Can H₇⁶⁺ as a centred trigonal antiprism hold together at any size?

Nucleus 1 (charge 1) is at (0,0,0); nuclei 2–4 (charge 1) are at height z = 0.8a, 0.6a from the z axis, at azimuths 0°, 120° and 240°; nuclei 5–7 (charge 1) are at height z = −0.8a, 0.6a from the z axis, at azimuths 60°, 180° and 300°. They are held fixed. An electron in ℝ³, at distances r₁, …, r₇ from them, has H = −½Δ − 1/r₁ − … − 1/r₇ in atomic units. Does its ground energy E(a), plus the nuclear repulsion, ever fall below hydrogen's −0.5? If the charges are multiplied by t, below which t* does some size fall under the scaled atom's −0.5t²?

Bounds are rounded outwards (lower ones down, upper ones up), with coefficients of −1/a² rounded up and sizes after "up to" rounded down. The gap comes from the printed bounds.

The point group D₃d makes the sites within {2–7} equivalent. The repulsion is u/a with u = 6/1 + 6/1.04 + 6/1.71 + 3/2, which with exact distances is between 16.7 and 16.8. So H₇⁶⁺ can be bound only where B = a(−0.5 − E) exceeds u.

Large a. For any vector field F, ‖∇ψ + Fψ‖² ≥ 0 shows that E is above the least value of W = potential + ½div F − ½F². Take F radial, of size Z(1 − r²/(0.5a)²), within 0.5a of each nucleus Z, and zero elsewhere. There the other charges Z′, at distances xa, attract by at most Φ/a + Gr/a², with Φ = Σ Z′/x and G = Σ Z′/(x(x − 0.5)). So W ≥ −Z²/2 − Φ/a − Gr/a² + (Z²r²/2 − 2Zr)/(0.5a)². Minimizing over r leaves −Z²/2 − Φ/a − (2 + 0.25G/Z)²/(0.5a²). Outside, W is harmonic, and it jumps up on leaving a sphere, so it is no lower. With exact distances and Φ and G rounded up, E is above the least of these:
site 1: Φ = 6/1 ≈ 6 and G = 6/(1×0.5) ≈ 12, giving −0.5 − 6/a − 50/a²;
site 2: Φ = 1/1 + 2/1.04 + 2/1.71 + 1/2 ≈ 4.6 and G = 1/(1×0.5) + 2/(1.04×0.539) + 2/(1.71×1.21) + 1/(2×1.5) ≈ 6.88, giving −0.5 − 4.6/a − 27.7/a².

Small a. E rises with a (Lieb–Simon) from the united atom's −24.5, so B ≤ u up to a = 16.7/24 ≥ 0.69. Birman–Schwinger floors carry that on. They keep 3 shells of Sturmians a site, and overstate the attraction by giving all later shells the next one's strength, 1/4:
E(0.69) ≥ −7.85 covers a ≤ 16.7/7.35, so up to 2.2.
E(2.2) ≥ −3.57 covers a ≤ 16.7/3.07, so up to 5.4.
From 5.4 on, the large-a formula gives B ≤ 15.3 ≤ 16.7. So no size of this H₇⁶⁺ is bound. With 1 and 2 shells the steps only get to 2.2 and 4.1. It takes 2 steps with 3 shells (30 ms) and 2 steps with 4 shells (20 ms).

Charges times t, at size a/t, have t² times the energy and t³ times the repulsion, so t* = sup B/u. (Below it the cluster beats one atom and bare nuclei, though it may still break up in other ways.) The floors below use 16 shells, or where starred Neumann bracketing with a sphere around each nucleus. Between rows E rises, and a²E lies above its chord, being a minimum of functions linear in a. That gives a ceiling on B throughout the stretch from the row before. The last column, from Gaussians, is uncertified.
a | E ≥ | B ≤ | B ≤, throughout | B ≈
0.5 | −9.640 | 4.57 | 4.82 | 4.57
1 | −5.982 | 5.49 | 5.49 | 5.48
1.5 | −4.393 | 5.84 | 5.84 | 5.84
2 | −3.498 | 6.00 | 6.00 | 5.99
2.5 | −2.925 | 6.07 | 6.07 | 6.06
3 | −2.527 | 6.09 | 6.09 | 6.08
4 | −2.017 | 6.07 | 6.12 | 6.06
5 | −1.711 | 6.06 | 6.09 | 6.03
6 | −1.510 | 6.06 | 6.09 | 6.01
8 | −1.266 | 6.13 | 6.18 | 6.00
10 | −1.128 | 6.28 | 6.29 | 6.00
12 | −1.043 | 6.52 | 6.52 | 6.00
15 | −0.9696 | 7.05 | 7.05 | 6.00
20 | −0.9051* | 8.11 | 8.11 | 6.00
25 | −0.8071* | 7.68 | 8.11 | 6.00
Beyond 25, the large-a formula gives B ≤ 8. At a = 3 a Sturmian trial function has E ≤ −2.523, so B reaches 6.06. The ceiling 8.11 comes from 20 ≤ a ≤ 25, where B is really about 6.00, so most of the slack there is in the floors. So 6.06/16.8 ≤ t* ≤ 8.11/16.7, or t* is in [0.360, 0.486], a gap of 35% of the lower end.